A colour centre with 12 nuclei, in a field

An electron spin 1/2 has H = 60 Sᶻ + Σ A S·I (model values, MHz) with 1 × ¹³C (I = 1/2, A = 15), 1 × ¹³C (I = 1/2, A = 5), 3 × ¹³C (I = 1/2, A = 4), 6 × ¹³C (I = 1/2, A = 3) and 1 × ¹⁴N (I = 1, A = −40). Bound the lowest energy E at M = Sᶻ + Σ Iᶻ = −5, 0 and 2.

Bounds are rounded outwards (lower ones down, upper ones up), and the pieces' minima and the coefficients in Hψ/ψ are rounded down. Gains and percentages come from the printed bounds.

A star of bonds has no sign problem, so by Perron–Frobenius each group's total spin K is maximal in the lowest state, K = (1/2, 1/2, 3/2, 3, 1). Give each a piece A S·K + βSᶻ − μm, with m = Sᶻ + Kᶻ. These sum to H − μM if Σβ = 60 + 4μ, and then E ≥ μM + the sum of their minima. Their lower Breit–Rabi levels are −A/4 − μm − ½√(A²(K+½)² + 2Aβm + β²), or AK/2 ± β/2 − μm in the stretched states m = ±(K+½). With μ = 0, β = (32, 10, 10, 8, 0) gives E ≥ −21.421 − 6.841 − 8.811 − 9.327 − 20.000 = −66.4 at every M.

Barta's bound is E ≥ min Hψ/ψ for any ψ > 0, with the off-diagonal elements made negative. View a group as 2K qubits with n up, and take ψ = Π zⁿ. To the diagonal energy, flip-flops add −Σ|A|z(2K − n)/2 with the electron up, and −Σ|A|n/(2z) with it down.

M = −5. The basis state Sᶻ = −1/2, Kᶻ = (1/2, 1/2, −3/2, −3, −1) gives E ≤ −(60 + 15×1/2 + 5×1/2 − 4×3/2 − 3×3 + 40×1)/2 = −47.5. With μ = −3.5 the minima are:
  A = 15, β = 27.46, at m = 0: −3.75 − ½√(15² + 27.46²) ≥ −19.395
  A = 5, β = 5.25, at m = −1 (stretched): 1.25 − 2.625 − 3.5 ≥ −4.875
  A = 4, β = 10.5, at m = −2 (stretched): 3 − 5.25 − 7 ≥ −9.250
  A = 3, β = 12.25, at m = −7/2 (stretched): 4.5 − 6.125 − 12.25 ≥ −13.875
  A = −40, β = −9.46, at m = −1/2: 10 − 1.75 − ½√(60² − 378.4 + 9.46²) ≥ −20.522
So E ≥ −19.395 − 4.875 − 9.250 − 13.875 − 20.522 + 17.5 = −50.417. With z = (4, 2.5, 1.3, 0.75, 0.85), Hψ/ψ is at least:
  electron up, Σn = 1: −47.3 + 37.5n₁ + 8.75n₂ + 4.6n₃ + 2.625n₄ − 3n₅, least at (0, 0, 0, 0, 1): −50.3
  electron down, Σn = 2: −37.5 − 9.375n₁ − 3.5n₂ − 3.539n₃ − 3.5n₄ − 3.53n₅, least at (1, 0, 1, 0, 0): −50.414
So E ≥ −50.414 by Barta. Diagonalizing 18 states certifies [−48.75472, −48.75471], with ⟨Kᶻ⟩ ≈ (0.45, 0.22, −1.30, −2.91, −0.97).

M = 0. The basis state Sᶻ = −1/2, Kᶻ = (1/2, 1/2, 3/2, −1, −1) gives E ≤ −(60 + 15×1/2 + 5×1/2 + 4×3/2 − 3×1 + 40×1)/2 = −56.5. With μ = −1.48 the minima are:
  A = 15, β = 22.4, at m = 0: −3.75 − ½√(15² + 22.4²) ≥ −17.230
  A = 5, β = 7.5, at m = 0: −1.25 − ½√(5² + 7.5²) ≥ −5.757
  A = 4, β = 11.4, at m = 0: −1 − ½√(8² + 11.4²) ≥ −7.964
  A = 3, β = 17, at m = −1/2: −0.75 − 0.74 − ½√(10.5² − 51 + 17²) ≥ −10.821
  A = −40, β = −4.22, at m = −3/2 (stretched): −20 + 2.11 − 2.22 ≥ −20.110
So E ≥ −17.230 − 5.757 − 7.964 − 10.821 − 20.110 = −61.882. With z = (3.4, 3.4, 3.4, 3.4, 1), Hψ/ψ is at least:
  electron up, Σn = 6: −87.5 + 33n₁ + 11n₂ + 8.8n₃ + 6.6n₄, least at (0, 0, 0, 4, 2): −61.1
  electron down, Σn = 7: −37.5 − 9.706n₁ − 3.236n₂ − 2.589n₃ − 1.942n₄, least at (1, 1, 3, 2, 0): −62.093
So E ≥ −62.093 by Barta. Diagonalizing 94 states certifies [−58.041, −58.040], with ⟨Kᶻ⟩ ≈ (0.46, 0.44, 1.12, −0.58, −0.96).

M = 2. The basis state Sᶻ = −1/2, Kᶻ = (1/2, 1/2, 3/2, 1, −1) gives E ≤ −(60 + 15×1/2 + 5×1/2 + 4×3/2 + 3×1 + 40×1)/2 = −59.5. With μ = −1.1 the minima are:
  A = 15, β = 26.5, at m = 0: −3.75 − ½√(15² + 26.5²) ≥ −18.976
  A = 5, β = 8.8, at m = 0: −1.25 − ½√(5² + 8.8²) ≥ −6.311
  A = 4, β = 8.2, at m = 1: −1 + 1.1 − ½√(8² + 65.6 + 8.2²) ≥ −6.915
  A = 3, β = 15.3, at m = 3/2: −0.75 + 1.65 − ½√(10.5² + 137.7 + 15.3²) ≥ −10.078
  A = −40, β = −3.2, at m = −1/2: 10 − 0.55 − ½√(60² − 128 + 3.2²) ≥ −20.056
So E ≥ −18.976 − 6.311 − 6.915 − 10.078 − 20.056 − 2.2 = −64.536. With z = (3.97, 3.97, 5.14, 7.19, 1), Hψ/ψ is at least:
  electron up, Σn = 8: −137.75 + 37.275n₁ + 12.425n₂ + 12.28n₃ + 12.285n₄, least at (0, 0, 3, 3, 2): −64.055
  electron down, Σn = 9: −37.5 − 9.39n₁ − 3.13n₂ − 2.39n₃ − 1.709n₄, least at (1, 1, 3, 4, 0): −64.026
So E ≥ −64.055 by Barta. Diagonalizing 78 states certifies [−60.890, −60.889], with ⟨Kᶻ⟩ ≈ (0.47, 0.47, 1.33, 1.19, −0.97).

Each bound's distance from the upper end of E's enclosure, relative to that end's gain below the basis state. The last two bounds optimize a log ψ that is quadratic in the n's:
M | gain | pieces | Barta | quadratic, lower | quadratic, upper
−5 | 1.25471 | 132% | 132% | −48.75473 (<0.01%) | −48.75471 (<0.01%)
0 | 1.54 | 249% | 263% | −58.33 (19%) | −58.023 (1.1%)
2 | 1.389 | 263% | 228% | −61.14 (18%) | −60.878 (0.79%)